¹¹⁶Sn in the d5/2–g7/2–s1/2–d3/2–h11/2 shell model with a surface delta force

¹¹⁶Sn is modelled as 16 neutrons outside an inert ¹⁰⁰Sn core, in the finite basis of the orbits 1d5/2, 0g7/2, 2s1/2, 1d3/2 and 0h11/2 at ε = 0, 0.2, 2.4, 2.6 and 3 MeV. They interact only through the surface delta force −4πA δ(Ω₁₂), with all radial integrals set to 1 and A = 0.25 MeV. Bound the ground-state energy E, the lowest of 3.2×10⁷ levels.

After allowing for any numerical error, bounds are rounded outwards (lower ones down, upper ones up). Gaps come from the printed numbers.

Some diagonal elements of the interaction V, in MeV:
g7/2–g7/2, J = 0, 2, 4, 6: −1.00, −0.24, −0.12, −0.06
g7/2–s1/2, J = 3, 4: 0, −0.22
g7/2–d3/2, J = 2…5: −0.51, 0, −0.16, 0
s1/2–s1/2, J = 0: −0.25
s1/2–d3/2, J = 1, 2: 0, −0.20
d3/2–d3/2, J = 0, 2: −0.50, −0.10
Between J = 0 pairs in d5/2, g7/2, s1/2, d3/2, h11/2, V ≈ [−0.75, −0.87, −0.43, −0.61, −1.06; −0.87, −1.00, −0.50, −0.71, −1.22; −0.43, −0.50, −0.25, −0.35, −0.61; −0.61, −0.71, −0.35, −0.50, −0.87; −1.06, −1.22, −0.61, −0.87, −1.50].

Average over all determinants of (d5/2)⁶ (g7/2)⁸ (s1/2)². Pair counts times means of the unrounded V are 15·(−0.150000) for d5/2–d5/2, 48·(−0.125000) for d5/2–g7/2, 12·(−0.125000) for d5/2–s1/2, 28·(−0.142857) for g7/2–g7/2, 16·(−0.125000) for g7/2–s1/2 and 1·(−0.250000) for s1/2–s1/2. With Σε = 6.4, this centroid gives E ≤ −9.59.

H is the sum over 120 pairs of V + (ε₁ + ε₂)/15, whose lowest eigenvalues are at least −3.789 (J = 0⁺), −1.840 (J = 2⁺), −1.023 (J = 4⁺), −0.499 (J = 3⁻) and −0.461 (J = 6⁺). So E ≥ 120·(−3.789) ≥ −454.68. By Yang's bound one pair state holds at most 16·18/(2·32) = 9/2 pairs, so filling the multiplets gives E ≥ (9/2)·(−3.789) + (45/2)·(−1.840) + (81/2)·(−1.023) + (63/2)·(−0.499) + 21·(−0.461) ≥ −125.29.

Minimizing ⟨H⟩ over two-body density matrices that obey necessary conditions gives a lower bound. Coupled to good angular momentum, the matrix has 160 entries. D, Q and G require ⟨O†O⟩ ≥ 0 for O = aa, a†a† and a†a, and T1 and T2 require ⟨O†O + OO†⟩ ≥ 0 for a†a†a† and a†a†a, in blocks labelled by the rank and parity of O. Where a row's optimum clearly violates a block not yet imposed, one is named.
conditions | blocks, largest size | E ≥ | gap | violated eigenvalue | time
D | 17, 9 | −454.61 | 11519% | G(1⁺): −7.8 | 50 ms
DQ | 34, 9 | −453.61 | 11493% | G(1⁺): −7.0 | 0.1 s
DG | 37, 14 | −14.93 | 39% | Q(0⁺): −0.36 | 0.3 s
DQG | 54, 14 | −14.29 | 23% | T2(5/2⁺): −0.085 | 0.3 s
+T1 | 81, 37 | −14.20 | 20% | T2(9/2⁺): −0.045 | 2 s
+T2 | 112, 118 | −13.67 | 6.5% | – | 21 s
From above, Hartree–Fock (0.2 s) gives −9.64 and seniority 0 (110 states, 0.1 s) gives −13.42. So −13.67 ≤ E ≤ −13.42 MeV, with the lower bound from the +T2 row, whose own certificate isn't printed. Gaps to that upper bound are shares of 3.83 MeV, the trial state's gain below the centroid, and include that state's own error.

In the trial state, the DQG certificate's squares make up its gap of 0.87 MeV (G 53%, Q 43%, D 4%). Of its 20 G blocks, these matter most. Listed, from unrounded values, are the lowest eigenvalue at the DQ optimum, the MeV lost if the block is dropped, its squares' value in the trial state, and the main transitions in its leading square.
block | eigenvalue | loss | value | transitions
(1⁺) | −7.00 | 5.5 | 0.01 | 38% h11/2→h11/2, 25% d5/2→d5/2, 14% g7/2→d5/2
(3⁺) | −7.00 | 2.6 | 0.02 | 16% h11/2→h11/2, 15% s1/2→g7/2, 15% g7/2→g7/2
(2⁻) | −7.00 | 0.43 | 0.08 | 88% h11/2→g7/2, 12% g7/2→h11/2
(3⁻) | −7.00 | 0.42 | 0.14 | 67% h11/2→d5/2, 22% h11/2→g7/2, 8% d5/2→h11/2
(4⁻) | −7.00 | 0.19 | 0.05 | 34% h11/2→d3/2, 24% h11/2→g7/2, 22% d3/2→h11/2
(6⁻) | −7.00 | 0.17 | 0.03 | 40% h11/2→d5/2, 23% h11/2→s1/2, 12% s1/2→h11/2
(5⁻) | −7.00 | 0.17 | 0.01 | 33% h11/2→g7/2, 17% h11/2→s1/2, 14% h11/2→d3/2
(5⁺) | −7.00 | 0.16 | 0.001 | 59% h11/2→h11/2, 14% d3/2→g7/2, 13% d5/2→d5/2

The orbits' occupations (uncertified), and the number of pairs in the fullest J = 0 state, with I the total spin:
optimum | d5/2 | g7/2 | s1/2 | d3/2 | h11/2 | pairs | ⟨I²⟩
DQ | 3.00 | 4.00 | 1.00 | 2.00 | 6.00 | 120.00 | −4368.0
DQG | 5.40 | 7.10 | 0.74 | 1.09 | 1.67 | 2.48 | 0.02
+T1 | 5.39 | 7.08 | 0.70 | 1.03 | 1.79 | 2.60 | 0.02
+T2 | 5.42 | 7.10 | 0.63 | 1.01 | 1.84 | 2.58 | 1.3
Hartree–Fock | 5.99 | 7.98 | 1.29 | 0.73 | 0 | 1.00 | 3.3
seniority 0 | 5.37 | 7.04 | 0.60 | 0.98 | 2.02 | 2.73 | 0

With ⟨H⟩ ≤ −13.41 (just above the upper bound) added, the last rung proves that the lowest state has, on average, 4.87 to 5.81 nucleons in d5/2, 6.41 to 7.63 in g7/2, 0.15 to 1.23 in s1/2, 0.39 to 1.70 in d3/2 and 1.03 to 2.74 in h11/2. So s1/2 holds at least 0.77 fewer than the 2 of simple filling.